Anticommutation bounds for the Kitaev–Γ model on a 13-site fragment of the honeycomb lattice

With Pauli matrices X, Y, Z on 13 sites, H is the sum of
3XᵢXⱼ + YᵢZⱼ + ZᵢYⱼ on i–j = 1–3, 4–5, 7–9, 8–10
3YᵢYⱼ + XᵢZⱼ + ZᵢXⱼ on i–j = 2–3, 4–7, 5–8, 9–10, 11–12
3ZᵢZⱼ + XᵢYⱼ + YᵢXⱼ on i–j = 2–5, 6–7, 10–11, 12–13
Bound its lowest eigenvalue E₀.

Bounds, including those on the stars' eigenvalues, are rounded outwards (lower ones down, upper ones up). Percentages come from the printed bounds.

The 39 terms alone give E₀ ≥ −13×3 − 26×1 = −65. If strings P anticommute in pairs, (Σ cP)² = Σ c². Split H into such groups, and add up their minima:
  3X₁X₃ + 3Y₂Y₃ ≥ −√18
  Y₁Z₃ + Z₂X₃ ≥ −√2
  Z₁Y₃ + X₂Z₃ ≥ −√2
  3X₄X₅ + 3Y₅Y₈ + 3Z₂Z₅ ≥ −√27
  Y₄Z₅ + X₅Z₈ + X₂Y₅ ≥ −√3
  Z₄Y₅ + Z₅X₈ + Y₂X₅ ≥ −√3
  3X₇X₉ + 3Y₄Y₇ + 3Z₆Z₇ ≥ −√27
  Y₇Z₉ + X₄Z₇ + Y₆X₇ ≥ −√3
  Z₇Y₉ + Z₄X₇ + X₆Y₇ ≥ −√3
  3X₈X₁₀ + 3Y₉Y₁₀ + 3Z₁₀Z₁₁ ≥ −√27
  Y₈Z₁₀ + Z₉X₁₀ + Y₁₀X₁₁ ≥ −√3
  Z₈Y₁₀ + X₉Z₁₀ + X₁₀Y₁₁ ≥ −√3
  3Y₁₁Y₁₂ + 3Z₁₂Z₁₃ ≥ −√18
  X₁₁Z₁₂ + X₁₂Y₁₃ ≥ −√2
  Z₁₁X₁₂ + Y₁₂X₁₃ ≥ −√2
So E₀ ≥ −2×√18 − 4×√2 − 3×√27 − 6×√3 ≥ −40.123.

Or split H into stars, each with half of each of one site's bonds. Their lowest eigenvalues are at least −1.501 for {1,6,13}, −2.373 for {2,3,4,8,9,11,12} and −3.062 for {5,7,10}, so E₀ ≥ −30.3.

From above, take a stabilizer state with X₁X₃ = Y₄Z₅ = Y₇Z₉ = X₈X₁₀ = Z₂X₃ = Y₄Y₇ = Z₅X₈ = Y₁₁Y₁₂ = Z₂Z₅ = X₆Y₇ = X₁₀Y₁₁ = Y₁₂X₁₃ = −1. Then Z₉X₁₀ = Y₄Z₅·Y₇Z₉·X₈X₁₀·Y₄Y₇·Z₅X₈ = −1. The other 26 terms average 0, as each anticommutes with one of these (Y₁Z₃ with Z₂X₃, Z₁Y₃ with Z₂X₃, X₄X₅ with Y₄Y₇, Z₄Y₅ with Y₄Y₇, X₇X₉ with Y₄Y₇, Z₇Y₉ with Y₄Y₇, Y₈Z₁₀ with Z₅X₈, Z₈Y₁₀ with Z₅X₈, …). So E₀ ≤ −5×3 − 8×1 = −23.

A Lanczos vector on 8192 states certifies E₀ ≤ −26.59583. Relative to that upper bound, the groups are 51% off, the stars 14% and the stabilizer state 14%. A moment bound minimizes ⟨H⟩ requiring only ⟨O†O⟩ ≥ 0, for O in the span of 1 and:
  the 39 single Paulis (234 moments after symmetry): no gain over −65
  the 39 terms, knowing only which anticommute (Lovász): E₀ ≥ −40.123, 51% off
  the terms, with their true products (645 moments, 0.2 s): E₀ ≥ −28.265, 6.3% off
  + all strings on a site or bond (1536 moments, 1 s): E₀ ≥ −27.726, 4.2% off

Uncertified means of each type of term:
term | Lovász | last relaxation | a ground state
XX | −0.609 | −0.612 | −0.593
YZ | −0.609 | −0.047 | −0.039
ZY | −0.609 | −0.278 | −0.287
YY | −0.629 | −0.572 | −0.495
XZ | −0.629 | −0.134 | −0.158
ZX | −0.629 | −0.207 | −0.242
ZZ | −0.609 | −0.630 | −0.634
XY | −0.609 | 0.005 | 0.031
YX | −0.609 | −0.312 | −0.315